Weighted clusters for the spin-1 bilinear-biquadratic model on the rhombus-decorated body-centred cubic lattice, J = −1, b = 4

Spins 1 sit on the infinite body-centred cubic lattice with every bond replaced by two paths of two bonds. Its 3D cell has nine sites (A, B1 to B8), and B1(0,0,−1) is B1 shifted by (0,0,−1) cells. Each cell's 16 bonds are equivalent, with J = −1: A–B1, A–B1(0,0,−1), A–B2, A–B2(0,0,−1), A–B3, A–B3(1,0,0), A–B4, A–B4(−1,−1,−1), A–B5, A–B5(0,−1,0), A–B6, A–B6(0,−1,0), A–B7, A–B7(1,0,0), A–B8, A–B8(1,1,1).
H = Σ J [Sᵢ·Sⱼ + b (Sᵢ·Sⱼ)²] counts each bond once, with b = 4 and ħ = 1. Bound the ground-state energy per site, e.

Bounds are rounded outwards (lower ones down, upper ones up), and a tiny safety margin can shift even round values. Gaps and percentages come from the printed numbers.

Let c be the mean of ⟨S·S⟩ over the bonds and q that of ⟨(S·S)²⟩ over the bonds. Then e = −(16/9)c − (64/9)q. One bond has S·S = −2, −1, 1 at total spin 0, 1, 2, with levels −14, −3, −5. Term by term, e ≥ −(16/9) × 14 > −24.8889.

Any state bounds e from above. These repeat a unit along the given cell vectors, perhaps with commuting or disjoint gates on top, so that interval arithmetic can evaluate them on the infinite lattice.
optimized unit | repeated by | e ≤
nine unentangled spins | (1,0,0) (0,1,0) (0,0,1) | −14.2222
one 9-site cluster | (1,0,0) (0,1,0) (0,0,1) | −14.4797
one 10-site and one 8-site cluster joined by two 3-site gates | (1,1,2) (1,0,0) (0,1,0) | −14.5408

For Anderson's cluster bound, spread one cell's total couplings, −16 for c and −64 for q, over the matching terms in a cluster, to make an operator W. Averaged over its symmetry copies, ⟨W⟩ = 9e in the ground state, so e ≥ λ/9 for its lowest eigenvalue λ. The weights can be tuned, and other terms added with weights that cancel over equivalent places, since neither changes that average. These are six of 44 clusters tried with tuned weights, each the best trade-off of bound and simplicity in its size range, except V, picked as a weaker contrast:
I, A with three of its 16 neighbours: A, B3, B4, B5(0,−1,0)
II, A with four of its 16 neighbours: A, B1(0,0,−1), B3, B4, B5(0,−1,0)
III, A with six of its 16 neighbours: A, B3, B4, B5(0,−1,0), B5, B3(1,0,0), B4(−1,−1,−1)
IV, A with seven of its 16 neighbours: A, B1(0,0,−1), B3, B4, B5(0,−1,0), B5, B3(1,0,0), B4(−1,−1,−1)
V, a square with four of its 28 neighbours: A, B1, A(0,0,1), B2, B1(0,0,1), B1(0,0,−1), B2(0,0,1), B2(0,0,−1)
VI, a bond with eight of its 16 neighbours: A, B1, B2, B1(0,0,−1), B3, B4, B5(0,−1,0), B5, B3(1,0,0), B4(−1,−1,−1)

The table has certified lower bounds on e, with the number of free weights in brackets. The gap is from a row's best bound to the best trial state's energy, relative to 5.0593, that state's depth below the infinite-temperature energy −256/27.
cluster | sites | bonds | equal weights | tuned weights | added pair terms | added four-site terms | gap | seconds
I | 4 | 3 | −17.7778 | none free | none free | none free | 64% | <0.1
II | 5 | 4 | −16.7717 | none free | none free | none free | 44% | <0.1
III | 7 | 6 | −15.9423 | none free | none free | none free | 28% | <0.1
IV | 8 | 7 | −15.7461 | −15.7461 (4) | −15.7461 (10) | −15.7461 (36) | 24% | 0.5
V | 8 | 8 | −16.6241 | −16.5755 (2) | −16.5749 (4) | −16.5741 (7) | 40% | 0.7
VI | 10 | 9 | −15.4075 | −15.4075 (8) | −15.4075 (20) | not run | 17% | 11
The 7 sites of III beat the 8 of V by 0.6318.

Number the sites of VI from 1 to 10. Equal weights put −16/9 for c on 1–2, 1–3, 1–4, 1–5, 1–6, 1–7, 1–8, 1–9, 1–10; −64/9 for q on 1–2, 1–3, 1–4, 1–5, 1–6, 1–7, 1–8, 1–9, 1–10. For total Sᶻ = 0, 1, 2, 3, 4, W's lowest levels are −138.6667, −137.9151, −137.9151, −136.0999, −136.0999, and no other sector goes below the least of them. Interval Cholesky factorization proves W ≥ −138.6667, so e ≥ −15.4075.

So −15.4075 ≤ e ≤ −14.5408, which is 0.3186 to 1.1853 below the unentangled state's −14.2222.
uncertified mean | optimum of cluster VI | best trial state | difference × coefficient in e
c | −0.2222 | −0.1122 | −0.1956
q | 2.2222 | 2.0729 | 1.0617
The last column adds up to 0.8661, which differs from cluster VI's gap of 0.8667 owing to rounding.

Retuning cluster IV, without added terms, at other values of b gives these bounds, beside its uncertified means:
b | e ≥ | c | q
1 | −3.5556 | 0.21 | 1.79
2 | −7.6191 | −0.29 | 2.29
3 | −11.6826 | −0.29 | 2.29
5 | −19.8096 | −0.29 | 2.29
6 | −23.8731 | −0.29 | 2.29
8 | −32.0001 | −0.29 | 2.29
Used as a trial state at another b, the original ground state has energy e + (−(16/9)q)(b − 4), which can't be below that row's bound. Since e ≤ −14.5408, b = 8 gives q ≤ (−32.0001 + 14.5408)/(−64/9) ≤ 2.456 and b = 1 gives q ≥ (−3.5556 + 14.5408)/(16/3) ≥ 2.059.